Temple and Schur bounds for Ni₄Cu₂ as a doubly bridged pair of triangles

Sites 1, 6 are Cu²⁺ (s = 1/2); sites 2, 3, 4, 5 are Ni²⁺ (s = 1). H = Σ J Sᵢ·Sⱼ over 8 bonds (model values, cm⁻¹):
J = 24 on 4–6
J = 20 on 1–2, 1–3, 5–6
J = 12 on 2–5, 3–4
J = −8 on 4–5
J = −6 on 2–3
Bound E(S), the lowest energy of total spin S, and find the ground state's spin.

Bounds are rounded outwards (lower ones down, upper ones up), and the squared elements w and the terms of Schur's sum are rounded up. Errors and differences come from the printed numbers.

With S(…) summing spins, H is H₀ = −6 S₂·S₃ + 20 S₁·S(2,3) − 8 S₄·S₅ + 20 S(4,5)·S₆ plus V = 12 S₂·S₅ + 12 S₃·S₄ + 4 S₄·S₆. If S(2,3), S(1,2,3), S(4,5) and S(4,5,6) have spins a, b, c and d, H₀ has Kambe's levels ε = −13 a(a+1) + 10 b(b+1) − 14 c(c+1) + 10 d(d+1) + 13. Piece by piece,
  4 S₄·S(3,6) ≥ −4×1×(3/2 + 1) = −10
  12 S₂·S₅ ≥ −12×1×(1 + 1) = −24
  8 S₃·S₄ ≥ −8×1×(1 + 1) = −16
Pairs in several pieces get their full J: 8 + 4 = 12 on 3–4. So V ≥ −10 − 24 − 16 = −50.

By Weyl, a sector's nth level is at least its nth ε − 50; ρ is this bound for n = 2. Its first Kambe state has ⟨H⟩ = η ≥ E, where each bond of V adds J × projection factors × the dot product of the groups it joins. V's squared elements w to other states follow from 6j symbols, and only nonzero ones are listed. Temple gives E ≥ η − Σw/(ρ − η) if η < ρ. The Schur complement gives E ≥ L if L < ρ and Σ w/(ε − 50 − L) ≤ η − L.

S = 0, 9 multiplets: (a, b, c, d) = (2, 3/2, 2, 3/2) at ε = −74, (1, 1/2, 1, 1/2) at −26, (1, 3/2, 2, 3/2) at −22, (2, 3/2, 1, 3/2) at −18, …
  η = −74 + 12×(3/5)×(3/5)×(−15/4) + 12×(3/5)×(3/5)×(−15/4) + 4×(1/2)×(−3/2) = −109.4, and ρ = −76.
  To (1, 1/2, 1, 1/2) at −26: w = (12 + 12)²×25/72 = 200
  To (2, 3/2, 1, 3/2) at −18: w = (3×12 − 3×12 + 5×4)²×1/80 = 5
  To (2, 5/2, 2, 5/2) at 26: w = (12 + 12)²×3/200 = 8.64
  To (1, 3/2, 1, 3/2) at 34: w = (12 + 12)²×1/144 = 4
  Temple: E ≥ −109.4 − 217.64/33.4 ≥ −115.92.
  Schur: L = −114.8 works, as 200/38.8 + 5/46.8 + 8.64/90.8 + 4/98.8 ≤ 5.155 + 0.107 + 0.096 + 0.041 = 5.399 ≤ 5.4.

S = 1, 21 multiplets: (a, b, c, d) = (2, 3/2, 2, 3/2) at ε = −74, (1, 1/2, 2, 3/2) at −52, (2, 3/2, 1, 1/2) at −48, (0, 1/2, 2, 3/2) at −26, …
  η = −74 + 12×(3/5)×(3/5)×(−11/4) + 12×(3/5)×(3/5)×(−11/4) + 4×(1/2)×(−3/2) = −100.76, and ρ = −102.
  To (1, 1/2, 1, 1/2) at −26: w = (12 + 12)²×125/648 < 111.12
  To (2, 3/2, 2, 5/2) at −24: w = (12 + 12)²×81/2500 < 18.663
  To (2, 5/2, 2, 3/2) at −24: w = (12 + 12)²×81/2500 < 18.663
  To (2, 3/2, 1, 3/2) at −18: w = (11×12 − 11×12 + 25×4)²×1/2000 = 5
  To (1, 1/2, 1, 3/2) at 4: w = (12 + 12)²×5/324 < 8.8889
  To (1, 3/2, 1, 1/2) at 4: w = (12 + 12)²×5/324 < 8.8889
  To (2, 5/2, 2, 5/2) at 26: w = (12 + 12)²×63/5000 = 7.2576
  To (1, 3/2, 1, 3/2) at 34: w = (12 + 12)²×121/32400 < 2.1512
  Temple fails, as η ≥ ρ.
  Schur: L = −106.15 works, as 111.12/30.15 + 18.663/32.15 + 18.663/32.15 + 5/38.15 + 8.8889/60.15 + 8.8889/60.15 + 7.2576/82.15 + 2.1512/90.15 ≤ 3.6856 + 0.5805 + 0.5805 + 0.1311 + 0.1478 + 0.1478 + 0.0884 + 0.0239 = 5.3856 ≤ 5.39.

S = 2, 21 multiplets: (a, b, c, d) = (2, 3/2, 2, 3/2) at ε = −74, (1, 1/2, 2, 3/2) at −52, (2, 3/2, 1, 1/2) at −48, (0, 1/2, 2, 3/2) at −26, …
  η = −74 + 12×(3/5)×(3/5)×(−3/4) + 12×(3/5)×(3/5)×(−3/4) + 4×(1/2)×(−3/2) = −83.48, and ρ = −102.
  To (2, 3/2, 2, 5/2) at −24: w = (12 + 12)²×189/2500 < 43.55
  To (2, 5/2, 2, 3/2) at −24: w = (12 + 12)²×189/2500 < 43.55
  To (2, 3/2, 1, 3/2) at −18: w = (3×12 − 3×12 + 25×4)²×1/2000 = 5
  To (1, 1/2, 1, 3/2) at 4: w = (12 + 12)²×1/36 = 16
  To (1, 3/2, 1, 1/2) at 4: w = (12 + 12)²×1/36 = 16
  To (2, 5/2, 2, 5/2) at 26: w = (12 + 12)²×21/2500 = 4.8384
  To (1, 3/2, 1, 3/2) at 34: w = (12 + 12)²×1/3600 = 0.16
  Temple fails, as η ≥ ρ.
  Schur: L = −102.01 works, as 43.55/28.01 + 43.55/28.01 + 5/34.01 + 16/56.01 + 16/56.01 + 4.8384/78.01 + 0.16/86.01 ≤ 1.555 + 1.555 + 0.148 + 0.286 + 0.286 + 0.063 + 0.002 = 3.895 ≤ 18.53. Only L < ρ stops L from rising, although V doesn't couple the first state to the second.

S = 3, 13 multiplets: (a, b, c, d) = (2, 3/2, 2, 3/2) at ε = −74, (2, 3/2, 2, 5/2) at −24, (2, 5/2, 2, 3/2) at −24, (1, 3/2, 2, 3/2) at −22, …
  η = −74 + 12×(3/5)×(3/5)×(9/4) + 12×(3/5)×(3/5)×(9/4) + 4×(1/2)×(−3/2) = −57.56, and ρ = −74.
  To (2, 3/2, 2, 5/2) at −24: w = (12 + 12)²×54/625 < 49.77
  To (2, 5/2, 2, 3/2) at −24: w = (12 + 12)²×54/625 < 49.77
  To (2, 3/2, 1, 3/2) at −18: w = (9×12 − 9×12 − 25×4)²×1/2000 = 5
  To (2, 5/2, 2, 5/2) at 26: w = (12 + 12)²×9/2500 = 2.0736
  To (1, 3/2, 1, 3/2) at 34: w = (12 + 12)²×1/400 = 1.44
  Temple fails, as η ≥ ρ.
  Schur: L = −78.81 works, as 49.77/4.81 + 49.77/4.81 + 5/10.81 + 2.0736/54.81 + 1.44/62.81 ≤ 10.348 + 10.348 + 0.463 + 0.038 + 0.023 = 21.22 ≤ 21.25.

Diagonalization certifies −112.331 ≤ E(0) ≤ −112.330. Errors from that upper end, relative to η − E ≈ −109.4 + 112.33 = 2.93, with Schur and Ritz keeping the lowest Kambe states exactly:
  Weyl: ≥ −124 (398%)
  Temple: ≥ −115.92 (123%)
  1 state: ≥ −114.8 (84%), ≤ −109.4 (100%)
  2 states: ≥ −112.401 (2.4%), ≤ −112.03 (10%)
  3 states: ≥ −112.402 (2.5%), ≤ −112.03 (10%)
  5 states: ≥ −112.371 (1.4%), ≤ −112.09 (8.2%)
  8 states: ≥ −112.371 (1.4%), ≤ −112.243 (3.0%)
Schur's bound holds at every size, but need not rise with it.
Second-order perturbation theory, −109.4 − 200/48 − 5/56 − 8.64/100 − 4/108 ≈ −113.78, is too low by 49% of η − E.

For other spins Weyl gives E(4) ≥ −74 from (2, 3/2, 2, 5/2), E(5) ≥ −24 from (2, 5/2, 2, 5/2). So S = 0 is lowest, by between −106.15 + 112.33 = 6.18 and −100.76 + 112.331 = 11.571 cm⁻¹.